The low levels of Li₂H₈¹³⁺ as an eclipsed square dumbbell

Nucleus 1 (charge 3) is at (0,0,0.6); nucleus 2 (charge 3) is at (0,0,−0.6); nuclei 3–6 (charge 1) are at height z = 1.2, 1.05 from the z axis, at azimuths 0°, 90°, 180° and 270°; nuclei 7–10 (charge 1) are at height z = −1.2, 1.05 from the z axis, at azimuths 0°, 90°, 180° and 270°. They are held fixed. An electron in ℝ³, at distances r₁, …, r₁₀ from them, has H = −½Δ − 3/r₁ − 3/r₂ − 1/r₃ − … − 1/r₁₀ in atomic units. Which levels lie below −6.66125, and in what order?

Bounds are rounded outwards (lower ones down, upper ones up). Gaps come from the printed bounds.

The point group D₄h makes the sites within {1,2} and {3–10} equivalent. Its 10 symmetry sectors are named here by a function that belongs to each, about the centroid, (s) being the invariant one and φ the azimuth; (x,y) and (xz) are 2-fold. The second level of (s) is called 2(s). One s orbital on each of the 10 sites spans 2×(s), (x,y), 2×(z), (xz), (x²−y²) and (z(x²−y²)), and the 30 p orbitals span 3×(s), 4×(x,y), 3×(z), (xy), 4×(xz), 2×(x²−y²), (xyz), 2×(z(x²−y²)), (sin 4φ) and (z sin 4φ).

The table gives the distances Rᵢⱼ and, from their unrounded values, the potential of the other charges Zⱼ and ⟨H⟩ (rounded up) in each nucleus's own 1s orbital.
site | to 1,2 | to 3–10 | Σ Zⱼ/Rᵢⱼ | 1s energy
1 | 1.2 | 1.21 (×4), 2.08 (×4) | 7.73 | −12.2
3 | 1.21, 2.08 | 1.48 (×2), 2.1, 2.4, 2.82 (×2), 3.19 | 7.18 | −6.90

By Birman–Schwinger, the levels below −(3.65)²/2 are as many as the eigenvalues above 3.65 of Σ ZᵢPᵢₙ/n, where Zᵢ is site i's charge and Pᵢₙ projects on its shell n of Sturmians (hydrogen orbitals with exponent 3.65) in the inner product of −½Δ + 6.66125. Past shell N, replacing 1/n by 0 can only lower that count, and by 1/(N+1) only raise it. The larger count is finite once 14/(N+1) < 3.65, from N = 3 on. Interval arithmetic gives these numbers of levels in each sector, and of states in all:
N | (s) | (x,y) | (z) | (xz) | others | states | time
2 | ≥1 | ≥0 | ≥0 | ≥0 | ≥0 | ≥1 | 8 ms
3 | 1–9 | 0–7 | 1–8 | 0–6 | 0–14 | 2–57 | 30 ms
4 | 1–3 | 0–2 | 1–2 | 0–1 | 0–2 | 2–13 | 30 ms
6 | 2–3 | 1 | 1–2 | 0–1 | 0 | 5–9 | 60 ms
8 | 3 | 1 | 2 | 1 | 0 | 9 | 0.2 s
So exactly 9 states, not counting spin, lie below −6.66125.

Moving the exponent from 3.65 until a count changes encloses each level E.
level | N=4 (80 ms) | N=8 (0.3 s) | N=13 (2.7 s) | functions | last gap/(−E)
1(s) | [−14.5, −10.1] | [−12.86, −12.39] | [−12.73, −12.61] | 607 | 1%
2(s) | [−8.97, −5.22] | [−7.79, −7.66] | [−7.764, −7.750] | 607 | 0.2%
3(s) | [−8.67, −4.70] | [−7.30, −6.81] | [−7.147, −7.052] | 607 | 1%
1(x,y) | [−8.76, −6.24] | [−8.215, −8.143] | [−8.2037, −8.1969] | 1022 | 0.08%
1(z) | [−14.0, −8.3] | [−11.84, −11.17] | [−11.64, −11.47] | 607 | 1%
2(z) | [−8.73, −4.18] | [−7.30, −6.81] | [−7.168, −7.076] | 607 | 1%
1(xz) | [−8.15, −4.75] | [−7.23, −7.07] | [−7.201, −7.187] | 1022 | 0.2%
Of 17 pairs of levels in different sectors, these columns order 4, 14 and 16. N = 13 proves 1(s) < 1(z) < 1(x,y) < 2(s) < 1(xz) < (2(z), 3(s), overlapping).

The counts are also what Lehmann's method needs. If (H−λ)(H+6.66125) is negative on the span of m independent trial functions of a sector, the top m of its counted levels lie above λ. With Ritz's upper bounds, even-tempered s, p, d and f Gaussians of that symmetry give
1(s) in [−12.679914, −12.679824], 2(s) in [−7.76007, −7.75942] and 3(s) in [−7.10876, −7.10786] (169 functions, 28 s);
1(z) in [−11.573252, −11.573182] and 2(z) in [−7.13098, −7.13064] (169 functions, 28 s).
Taking the better of each pair of bounds, 1(s) < 1(z) < 1(x,y) < 2(s) < 1(xz) < 2(z) < 3(s).

The first excitation, to 1(z), costs between 1.10 and 1.11.

With all lengths times 0.5, N = 13 gives 1(s) in [−20.593, −20.558], 1(z) in [−16.299, −16.255], 1(x,y) in [−12.7041, −12.7003], 2(s) in [−11.105, −11.084], 1(xz) in [−9.8630, −9.8547], 2(z) in [−8.828, −8.772] and 3(s) in [−9.358, −9.342]. So on the way 2(z) crosses 3(s).